Order of two Bloch levels at k = (1, 0) in a centred rectangular lattice with plane group cm

A particle in the infinite continuum has H = −∇² + V, with

V = −1.5 C₁ + C₂
C₁ = cos x sin y
C₂ = sin 2y

The coordinates are the phases bᵢ·r of the conventional cell's reciprocal basis, so ∇² = ∂x² + 2∂y², with energies in units of ħ²b₁²/2m. Reciprocal vectors G = (h, j) have integer entries with h + j even, and |G|² = h² + 2j².

At Bloch vector k = (1, 0), sector A is even under (x, y) → (−x, y). Sector B is odd under (−x, y). Bound their lowest levels, E_A and E_B, and Δ = E_B − E_A.

Bounds are rounded outwards (lower ones down, upper ones up). Percentages, and bounds on Δ for this V, come from the printed numbers.

Term by term V ≥ −(1.5×1 + 1×1) = −2.5, and subdividing the cell proves V ≥ v = −2.18.

Sector A has symmetrized waves of kinetic energy 1, 2, 2, …, of which seven are needed.

function | kinetic energy t | mean square
f₁ = cos x | 1 | 1/2
f₂ = cos y | 2 | 1/2
f₃ = sin y | 2 | 1/2
f₄ = cos 2x sin y | 6 | 1/4
f₅ = cos x cos 2y | 9 | 1/4
f₆ = cos x sin 2y | 9 | 1/4
f₇ = cos 3y | 18 | 1/2

C₁f₁ = (1/2) f₃ + (1/2) f₄
C₂f₁ = f₆
Vf₁ = −0.75 f₃ − 0.75 f₄ + f₆
C₁f₃ = (1/2) f₁ − (1/2) f₅
C₂f₃ = (1/2) f₂ − (1/2) f₇
Vf₃ = −0.75 f₁ + 0.5 f₂ + 0.75 f₅ − 0.5 f₇

So f₁ has energy θ = 1, and squared couplings (after normalization) w₃ = 0.75² = 0.5625, w₄ = 0.75²/2 = 0.28125 and w₆ = 1²/2 = 0.5. Orthogonal to f₁ and f₃, H ≥ t + v ≥ 2 − 2.18 = −0.18. So E = −0.32 is a lower bound if the Schur complement of H − E on f₁ and f₃ is nonnegative. Each other function lowers that by at most the product of its couplings over t + v − E, which leaves 1/2 × [[a, b], [b, c]], with
a = 1.32 − 0.28125/4.14 − 0.5/7.14 ≥ 1.182
c = 2.32 − 0.25/0.14 − 0.28125/7.14 − 0.25/16.14 ≥ 0.479
b = −0.75
As a > 0 and ac ≥ b², E_A ≥ −0.32. From above, f₁ + u f₃ has energy (1 − 1.5 u + 2 u²)/(1 + u²), and u = 0.54 gives E_A ≤ 0.60.

Sector B starts at t = 1, 6, 6, …, of which six are needed.

function | t | mean square
g₁ = sin x | 1 | 1/2
g₂ = sin 2x sin y | 6 | 1/4
g₃ = sin 2x cos y | 6 | 1/4
g₄ = sin x sin 2y | 9 | 1/4
g₅ = sin 2x cos 3y | 22 | 1/4
g₆ = sin x cos 4y | 33 | 1/4

C₁g₁ = (1/2) g₂
C₂g₁ = g₄
Vg₁ = −0.75 g₂ + g₄
C₁g₄ = (1/4) g₃ − (1/4) g₅
C₂g₄ = (1/2) g₁ − (1/2) g₆
Vg₄ = 0.5 g₁ − 0.375 g₃ + 0.375 g₅ − 0.5 g₆

Here θ = 1, and w₂ = 0.75²/2 = 0.28125 and w₄ = 1²/2 = 0.5. Keeping g₁ and g₄, with E = 0.843 below 6 − 2.18:
a = 0.157 − 0.28125/2.977 ≥ 0.0625
c = 4.0785 − 0.0703125/2.977 − 0.0703125/18.977 − 0.125/29.977 ≥ 4.047
b = 0.5
As a > 0 and ac ≥ b², E_B ≥ 0.843. From above, g₁ + u g₄ has energy (1 + u + 4.5 u²)/(1 + 0.5 u²), and u = −0.12 gives E_B ≤ 0.939.

So far 0.243 ≤ Δ ≤ 1.259, which already puts A lower. Now let P project on a sector's n functions of least kinetic energy, listed above or not. Ritz's upper bound ignores the rest. Schur's lower bound keeps the couplings to them, but lowers V to −2.18 among them. Aronszajn's lowers W = V + 2.18 ≥ 0 to WP(PWP)⁻¹PW, and also bounds the second level, which Temple's inequality needs.

sector | n | Ritz (upper) | Schur | Aronszajn | Temple | (upper − best lower)/splitting | time
A | 1 | 1.00 | −0.58 | −0.35 | no bound | 311% | 3 ms
A | 3 | 0.56 | 0.40 | 0.42 | −0.17 | 32% | 4 ms
A | 8 | 0.4523 | 0.4461 | 0.4463 | 0.3771 | 1.4% | 3 ms
A | 21 | 0.4468540 | 0.4468519 | 0.4468519 | 0.4467803 | 0.00048% | 3 ms
B | 1 | 1.00 | 0.82 | 0.83 | 0.72 | 39% | 3 ms
B | 3 | 0.944 | 0.858 | 0.863 | 0.828 | 19% | 3 ms
B | 8 | 0.88137 | 0.88091 | 0.88092 | 0.87932 | 0.10% | 3 ms
B | 19 | 0.88095529 | 0.88095494 | 0.88095494 | 0.88095201 | 8.1×10⁻⁵% | 4 ms

Hence 0.43410094 ≤ Δ ≤ 0.43410339, and A is lower. Among all the levels at this k (uncertified), E_A is band 1 and E_B is band 2.

First-order perturbation theory gives Δ = 0, missing the splitting. Second order gives 1 − 0.5625/1 − 0.28125/5 − 0.5/8 ≈ 0.31875 for A, which is provably too low, by about 30% of |Δ|. For B it gives 1 − 0.28125/5 − 0.5/8 ≈ 0.88125, which is provably too high, by about 0.068% of |Δ|.

With λV in place of V, the two unrounded second-order sums predict Δ ≈ 0.5625 λ².

λ | predicted | certified Δ
−1 | 0.563 | [0.434, 0.435]
0.25 | 0.0352 | [0.0344, 0.0345]
0.5 | 0.141 | [0.130, 0.131]
1 | 0.563 | [0.434, 0.435]
2 | 2.25 | [1.15, 1.16]
4 | 9.00 | [2.40, 2.41]